A one-dimensional mixture of four Bose gases with contact repulsion

Spinless particles fill an infinite line, with ħ = 1, total density 1 and pair potentials λc δ(x − x′). We bound the ground-state energy per particle, E, at λ = 0.05, 0.2, 0.5 and 2.

Species | Density | Mass | c with A | c with B | c with C | c with D
A (boson) | 0.1 | 1 | 6 | 4 | 0 | 3
B (boson) | 0.1 | 1 | 4 | 5 | 1 | 0
C (boson) | 0.6 | 1 | 0 | 1 | 3 | 3
D (boson) | 0.2 | 1 | 3 | 0 | 3 | 3

Bounds on E and e(γ) are rounded outwards (lower ones down, upper ones up). Gaps come from the printed numbers.

A Lieb–Liniger gas of density n, inverse mass μ and coupling g has the energy density μn³e(γ)/2, with γ = g/(μn). Here e rises from γ at weak coupling to π²/3, and is enclosed from its integral equation, at the unrounded γ. The lowest state of any symmetry is bosonic, so this is a lower bound for any set of species that share μ and g. Split H into such pieces, where the μ's of those that hold a species add to at most its 1/mass, and the g's of those that hold a pair to at most its λc. The pieces' energies add to a lower bound.

λ | Piece | n | μ | g | γ | e(γ) ≥ | Energy
0.05 | AB | 0.2 | 0.81 | 0.2 | 1.23 | 0.7489 | 0.002426
0.05 | CD | 0.8 | 1 | 0.15 | 0.188 | 0.1553 | 0.039757
0.05 | A | 0.1 | 0.19 | 0.1 | 5.26 | 1.811 | 0.000172
0.05 | B | 0.1 | 0.19 | 0.05 | 2.63 | 1.250 | 0.000119
So E ≥ 0.04247. Unused coupling: AD 0.15, BC 0.05.
0.2 | AB | 0.2 | 0.988 | 0.8 | 4.05 | 1.594 | 0.00630
0.2 | CD | 0.8 | 1 | 0.6 | 0.750 | 0.5102 | 0.13061
0.2 | A | 0.1 | 0.012 | 0.4 | 333 | 3.250 | 0.00002
0.2 | B | 0.1 | 0.012 | 0.2 | 167 | 3.212 | 0.00002
So E ≥ 0.1369. Unused coupling: AD 0.6, BC 0.2.
0.5 | AB | 0.2 | 1 | 2 | 10.0 | 2.310 | 0.00924
0.5 | CD | 0.8 | 1 | 1.5 | 1.88 | 1.006 | 0.25754
So E ≥ 0.2667. Unused coupling: AA 1, AD 1.5, BB 0.5, BC 0.5.
2 | AB | 0.2 | 1 | 8 | 40.0 | 2.9848 | 0.01194
2 | CD | 0.8 | 1 | 6 | 7.50 | 2.0965 | 0.53670
So E ≥ 0.5486. Unused coupling: AA 4, AD 6, BB 2, BC 2.

From above, a group of species shares one Lieb–Liniger wavefunction, with μ averaged over its particles and g over its pairs. Groups that overlap are independent, and add the mean field λc n n′ for each two of their species. Separate domains divide the line; n is then the density inside one, and its energy is weighted by its share.

λ | Group | Domain (share) | n | μ | g | γ | e(γ) ≤ | Energy
0.05 | A | 1 (0.72) | 5/36 | 1 | 0.3 | 2.16 | 1.1047 | 0.001065
0.05 | C | 1 (0.72) | 5/6 | 1 | 0.15 | 0.180 | 0.14969 | 0.031185
0.05 | B | 2 (0.28) | 5/14 | 1 | 0.25 | 0.700 | 0.48279 | 0.003079
0.05 | D | 2 (0.28) | 5/7 | 1 | 0.15 | 0.210 | 0.17201 | 0.008776
So E ≤ 0.04411.
0.2 | A | 1 (0.73) | 10/73 | 1 | 1.2 | 8.76 | 2.215 | 0.00208
0.2 | C | 1 (0.73) | 60/73 | 1 | 0.6 | 0.730 | 0.4994 | 0.10121
0.2 | B | 2 (0.27) | 10/27 | 1 | 1 | 2.70 | 1.271 | 0.00872
0.2 | D | 2 (0.27) | 20/27 | 1 | 0.6 | 0.810 | 0.5425 | 0.02977
So E ≤ 0.1418.
0.5 | A | 1 (0.73) | 10/73 | 1 | 3 | 21.9 | 2.767 | 0.00260
0.5 | C | 1 (0.73) | 60/73 | 1 | 1.5 | 1.83 | 0.9879 | 0.20021
0.5 | B | 2 (0.27) | 10/27 | 1 | 2.5 | 6.75 | 2.014 | 0.01381
0.5 | D | 2 (0.27) | 20/27 | 1 | 1.5 | 2.03 | 1.060 | 0.05816
So E ≤ 0.2748.
2 | A | 1 (0.74) | 5/37 | 1 | 12 | 88.8 | 3.1467 | 0.00287
2 | C | 1 (0.74) | 30/37 | 1 | 6 | 7.40 | 2.0862 | 0.41145
2 | B | 2 (0.26) | 5/13 | 1 | 10 | 26.0 | 2.8394 | 0.02100
2 | D | 2 (0.26) | 10/13 | 1 | 6 | 7.80 | 2.1270 | 0.12586
So E ≤ 0.5612.

Method | λ = 0.05 | λ = 0.2 | λ = 0.5 | λ = 2
E ≥, pieces of one species (0.1 s per λ) | 0.02502 | 0.0768 | 0.1421 | 0.2643
E ≥, pieces of up to two species (0.07 s) | 0.04247 | 0.1369 | 0.2667 | 0.5486
E ≥, pieces of up to three species (0.08 s) | 0.04247 | 0.1369 | 0.2667 | 0.5486
E ≥, pieces of up to four species (0.07 s) | 0.04247 | 0.1369 | 0.2667 | 0.5486
E ≤, all independent | 0.05103 | 0.1809 | 0.4022 | 1.3044
E ≤, one group | 0.05066 | 0.1738 | 0.3611 | 0.8589
E ≤, all apart | 0.07137 | 0.2355 | 0.4675 | 1.0003
E ≤, best grouping | 0.04411 | 0.1418 | 0.2748 | 0.5612
best gap/upper bound | 3.7% | 3.5% | 2.9% | 2.2%